Bounds on the strength of the ¹A₁ → ¹B₁ line of AlH²⁺

AlH²⁺ has a bond of 1.65 Å, with z pointing from Al to H. Ĥ is the Coulomb Hamiltonian of 2 electrons in all 31 aug-cc-pVDZ orbitals outside a frozen core of 10 electrons, where Hartree–Fock (RHF) fills 4σ². Its rounded integrals define a finite-basis problem, not the continuum one. Energies are in mEh, with totals counted from E(RHF) = −241.579 Eh. The lowest Fock levels are 4σ −1041 (60% on Al), 5σ −597 (79% on Al), 2π −458 (100% on Al), 6σ −312 and 7σ −258. Percentages are uncertified weights of orbitals on atoms and, below, of vectors in excitations i → a of the RHF determinant (only the largest are listed).

ψ₀ is the lowest of 179 ¹A₁ states and ψ₁ the lowest of 119 ¹B₁ states (in C₂v), ω above it. In the full point group, either may be one component of a degenerate level. Bound T = |⟨ψ₁|Σx|ψ₀⟩|, with the sum over electrons, in bohr, and this component's oscillator strength f = ⅔ωT² (ω in Eh), given sharp floors under the next level of each symmetry. The trial pairs φ₀, φ₁ start from the determinant with RHF's occupations and its best combination of single excitations (rank 0/1), and are improved by the Ritz method in their Krylov spaces. Bounds are rounded outwards. Widths are taken from the printed bounds; other table entries, intermediate steps and diagnostics use unrounded values.

As exceptions, the bounds on f, the wavelength and the rate come from the printed ones on T and ω. The sines s₀ and s₁ and the margin e are rounded up, and the percentage after “at least” down.

ψ₁ is 81% 4σ → 2π and 12% 4σ² → 5σ 2π. The second levels, rounded down and proved by untimed Cholesky factorizations, are β = 187 for ¹A₁ (81% 4σ → 5σ) and 535 for ¹B₁ (78% 4σ → 3π). Filling the highest eigenvalue of x in these orbitals, 5.39, with 2 electrons gives ‖Σx‖ ≤ 10.8.

A trial state with mean energy E and spread σ is within an angle tan θ ≤ σ/(β − E) of its target; call the resulting sines s₀ and s₁. Let t = |⟨φ₁|Σx|φ₀⟩|, and let Δ_j = √(‖Σx φ_j‖² − t²) be the size of whatever else the operator makes of φ_j. Splitting each ψ along and across its φ, Cauchy–Schwarz puts T within e = s₁Δ₀ + s₀Δ₁ + s₀s₁‖Σx‖ of t cos θ₀ cos θ₁.

At Krylov 4, tan θ₀ ≤ 43.41/(187 + 39.4) and tan θ₁ ≤ 65.44/(535 − 275.8), so s₀ = 0.189 and s₁ = 0.245. There t = 1.342, Δ₀ = 0.712 (45% 4σ → 3π and 27% 4σ → 6π) and Δ₁ = 2.10 (26% 4σ → 1δ and 16% 4σ → 7σ). So e = 0.245×0.712 + 0.189×2.10 + 0.189×0.245×10.8 ≈ 1.1, and T lies between 0.9522×1.342 − e and 1.342 + e, in [0.2, 2.5]. Temple's corrections σ²/(β − E) are 8.32 and 16.5, which put ω in [298, 324] about E₁ − E₀ = 315.2.
trial pair | dimensions | ms | t | Δ₀ | Δ₁ | s₀ | s₁ | T | ω | f
rank 0/1 | 1/7 | 0.1 | 1.468 | 0.705 | 2.59 | 0.769 | 0.759 | [0, 11] | [109, 624] | [0, 51]
Krylov 2 | 2/2 | 0.1 | 1.406 | 0.712 | 2.27 | 0.569 | 0.452 | [0, 5.8] | [259, 423] | [0, 9.5]
Krylov 4 | 4/4 | 0.2 | 1.342 | 0.712 | 2.10 | 0.189 | 0.245 | [0.2, 2.5] | [298, 324] | [0, 1.4]
Krylov 6 | 6/6 | 0.3 | 1.335 | 0.741 | 2.06 | 0.0829 | 0.0741 | [1.03, 1.63] | [312.1, 315.2] | [0.22, 0.56]
Krylov 8 | 8/8 | 0.4 | 1.340 | 0.757 | 2.04 | 0.0396 | 0.0216 | [1.23, 1.45] | [313.45, 313.94] | [0.31, 0.45]
Krylov 12 | 12/12 | 0.6 | 1.338 | 0.760 | 2.03 | 0.00307 | 0.00222 | [1.330, 1.347] | [313.635, 313.639] | [0.3698, 0.3794]
Krylov 16 | 16/16 | 0.9 | 1.339 | 0.760 | 2.03 | 0.000152 | 9.00×10⁻⁵ | [1.33825, 1.33902] | [313.637, 313.638] | [0.37446, 0.37490]

At Krylov 16, 82% of e comes from the lower state's angle alone; the upper state is 263 below its β, and the lower one 228. T's interval, of first order in the errors, is 0.058% of its middle wide, while ω's, of second order, is 0.00032%. So in this model the line lies at 145.2 to 145.3 nm, and the rate of emission from ψ₁ into ψ₀ alone, 4ω³T²/3c³, is between 1.18×10⁹ and 1.19×10⁹ per second. The starting pair gives f = 0.509, at least 35% too high.

Varying Al–H, with new orbitals, Krylov 16 gives:
Al–H | upper state | s₀ | s₁ | T | ω
1.40 Å | 85% 4σ → 2π | 5.51×10⁻⁵ | 7.57×10⁻⁵ | [1.27637, 1.27672] | [343.627, 343.628]
1.65 Å | 81% 4σ → 2π and 12% 4σ² → 5σ 2π | 0.000152 | 9.00×10⁻⁵ | [1.33825, 1.33902] | [313.637, 313.638]
1.90 Å | 76% 4σ → 2π and 17% 4σ² → 5σ 2π | 0.000324 | 0.000135 | [1.3819, 1.3835] | [292.049, 292.050]
2.20 Å | 69% 4σ → 2π and 24% 4σ² → 5σ 2π | 0.000487 | 0.000387 | [1.4106, 1.4133] | [276.006, 276.007]
2.60 Å | 60% 4σ → 2π and 33% 4σ² → 5σ 2π | 0.00225 | 0.00156 | [1.421, 1.435] | [265.907, 265.909]

So T rises at each step from 1.40 Å to 2.60 Å. The energy ω falls at each step from 1.40 Å to 2.60 Å.